Effective mass along ∇x from the ground state's density, in a tetragonal lattice with space group P4₂2₁2

In the infinite continuum, H = −∇² + (∇²√ρ)/√ρ has ground state √ρ, where

ρ = 1 + 0.1 C₁ − 0.3 C₂ − 0.2 C₃
C₁ = cos x cos z + cos y cos z
C₂ = cos x sin 2z − cos y sin 2z
C₃ = sin x sin y cos z

The coordinates are the phases of the reciprocal basis vectors, in which ∇² = ∂x² + ∂y² + 0.25∂z². For small k along ∇x the lowest band is φ|k|². Bound φ = m/m*, which is also a mean-field condensate's superfluid fraction at this density.

Bounds are rounded outwards (lower ones down, upper ones up). Percentages come from the printed numbers.

For periodic u, the state √ρ exp(iκ(x + u)) has energy κ²J, where J = ⟨ρ|∇(x + u)|²⟩ is a mean over the cell. The best u is exact to order κ², so φ = min J. Subdividing the cell proves 0.39 ≤ ρ ≤ 1.61, so φ ≥ 0.39. By Cauchy–Schwarz, any conserved current also gives a lower bound. A uniform one gives φ ≥ 1/⟨1/ρ⟩ ≥ 0.93, and straight streamlines (Leggett) the mean of each line's harmonic mean, φ ≥ 0.96. At fixed x, ρ averages to 1, so no u(x) improves on φ ≤ 1.

Any u has a residual r = ∇·ρ∇(x + u), and correcting it would lower J by exactly ⟨r (−∇·ρ∇)⁻¹ r⟩. Replacing ρ there by its extremes puts the minimum between J − R/0.39 and J − R/1.61, where R = ⟨r (−∇²)⁻¹ r⟩. These 27 waves are needed, with −∇²f = tf:

wave | t | mean square
f₁ = sin x cos z | 1.25 | 1/4
f₂ = sin x sin 2z | 2 | 1/4
f₃ = cos x sin y cos z | 2.25 | 1/8
f₄ = sin y | 1 | 1/2
f₅ = sin y sin z | 1.25 | 1/4
f₆ = sin x cos y | 2 | 1/4
f₇ = sin y cos 2z | 2 | 1/4
f₈ = sin x cos y sin z | 2.25 | 1/8
f₉ = sin x cos y cos 2z | 3 | 1/8
f₁₀ = sin y sin 3z | 3.25 | 1/4
f₁₁ = sin 2x | 4 | 1/2
f₁₂ = sin 2x sin z | 4.25 | 1/4
f₁₃ = sin x cos y sin 3z | 4.25 | 1/8
f₁₄ = cos 2x sin y | 5 | 1/4
f₁₅ = sin 2x cos 2z | 5 | 1/4
f₁₆ = cos x sin 2y | 5 | 1/4
f₁₇ = cos 2x sin y sin z | 5.25 | 1/8
f₁₈ = cos x sin 2y sin z | 5.25 | 1/8
f₁₉ = cos 2x sin y cos 2z | 6 | 1/8
f₂₀ = cos x sin 2y cos 2z | 6 | 1/8
f₂₁ = sin x cos y cos 4z | 6 | 1/8
f₂₂ = sin 2x sin 3z | 6.25 | 1/4
f₂₃ = cos 2x sin y sin 3z | 7.25 | 1/8
f₂₄ = cos x sin 2y sin 3z | 7.25 | 1/8
f₂₅ = sin 2x cos 2y | 8 | 1/4
f₂₆ = sin 2x cos 4z | 8 | 1/4
f₂₇ = sin 2x cos 2y cos 2z | 9 | 1/8

∇x·∇C₁ = −f₁, ∇x·∇C₂ = −f₂ and ∇x·∇C₃ = f₃. So u = 0 has r = −0.1 f₁ + 0.3 f₂ − 0.2 f₃ and R = 0.1²×(1/4)/1.25 + 0.3²×(1/4)/2 + 0.2²×(1/8)/2.25 ≈ 0.01547, giving 0.960 ≤ φ ≤ 0.991, which gains nothing from below. Next vary u in f₁, f₂ and f₃.

−∇·(C₁∇f₁) = (1/2) f₆ + (3/4) f₉ + (1/2) f₁₁ + (5/8) f₁₅
−∇·(C₂∇f₁) = −(3/8) f₈ + (7/16) f₁₂ − (7/8) f₁₃ + (11/16) f₂₂
−∇·(C₃∇f₁) = (1/8) f₇ − (1/2) f₁₄ − (5/8) f₁₉
−∇·(C₁∇f₂) = (3/4) f₈ + (5/8) f₁₂ + (5/4) f₁₃ + (7/8) f₂₂
−∇·(C₂∇f₂) = −(1/2) f₆ + (1/2) f₁₁ + (3/2) f₂₁ − f₂₆
−∇·(C₃∇f₂) = (1/8) f₅ + (3/8) f₁₀ − (5/8) f₁₇ − (7/8) f₂₃
−∇·(C₁∇f₃) = (1/4) f₄ + (3/8) f₇ + (3/4) f₁₄ + (3/4) f₁₆ + (7/8) f₁₉ + (7/8) f₂₀
−∇·(C₂∇f₃) = (3/16) f₅ + (7/16) f₁₀ + (11/16) f₁₇ − (11/16) f₁₈ + (15/16) f₂₃ − (15/16) f₂₄
−∇·(C₃∇f₃) = (1/4) f₁₁ + (5/16) f₁₅ − (1/2) f₂₅ − (9/16) f₂₇

With coefficients c₁, c₂ and c₃, J = 1 + 0.05 c₁ − 0.15 c₂ + 0.05 c₃ + 0.3125 c₁² + 0.5 c₂² + 0.28125 c₃². Near its minimum, u = −0.08 f₁ + 0.15 f₂ − 0.09 f₃ has J ≈ 0.984528 and
r = 0.0025 f₃ + 0.00225 f₄ − 0.0013125 f₅ − 0.0185 f₆ + 0.001375 f₇ − 0.00225 f₈ + 0.006 f₉ − 0.0005625 f₁₀ + 0.022 f₁₁ − 0.019875 f₁₂ + 0.00225 f₁₃ + 0.01475 f₁₄ − 0.000625 f₁₅ + 0.00675 f₁₆ − 0.0373125 f₁₇ + 0.0185625 f₁₈ + 0.017875 f₁₉ + 0.007875 f₂₀ + 0.0675 f₂₁ − 0.029625 f₂₂ − 0.0515625 f₂₃ + 0.0253125 f₂₄ + 0.009 f₂₅ − 0.045 f₂₆ + 0.010125 f₂₇.
Then R ≈ 0.000449 (its largest parts being 21% from f₂₁, 14% from f₂₆ and 13% from f₁₁), so 0.98337 ≤ φ ≤ 0.98425. The best u has the symmetry of ∇x·∇ρ, and all such waves up to a cutoff give:

symmetrized waves in u | J ≤ | φ ≥ | φ ≤ | width/(1 − φ) | time
8 with t ≤ 2.25 | 0.98449 | 0.98344 | 0.98424 | 5.0% | 1 ms
23 with t ≤ 5 | 0.98439 | 0.98358 | 0.98419 | 3.8% | 1 ms
55 with t ≤ 9 | 0.984056 | 0.984011 | 0.984046 | 0.22% | 6 ms
123 with t ≤ 15.25 | 0.9840386 | 0.9840329 | 0.9840373 | 0.028% | 3 ms
280 with t ≤ 26 | 0.98403608 | 0.98403587 | 0.98403603 | 0.0010% | 14 ms

So 1.01622295 ≤ m*/m ≤ 1.01622312. Second order in ρ − 1 gives 1 − 0.01547, which is provably too high, by about 3.1% of 1 − φ. Along ∇z, φ lies in [0.9749, 0.9750], so that direction is heavier.

Changing the modulation gives:

ρ | second order | certified φ
1 + 0.05 C₁ − 0.15 C₂ − 0.1 C₃ | 0.9961 | [0.9961, 0.9962]
1 − 0.3 C₂ − 0.2 C₃ | 0.9865 | [0.9861, 0.9862]
1 + 0.1 C₁ − 0.2 C₃ | 0.9958 | [0.9957, 0.9958]
1 + 0.1 C₁ − 0.3 C₂ | 0.9868 | [0.9863, 0.9864]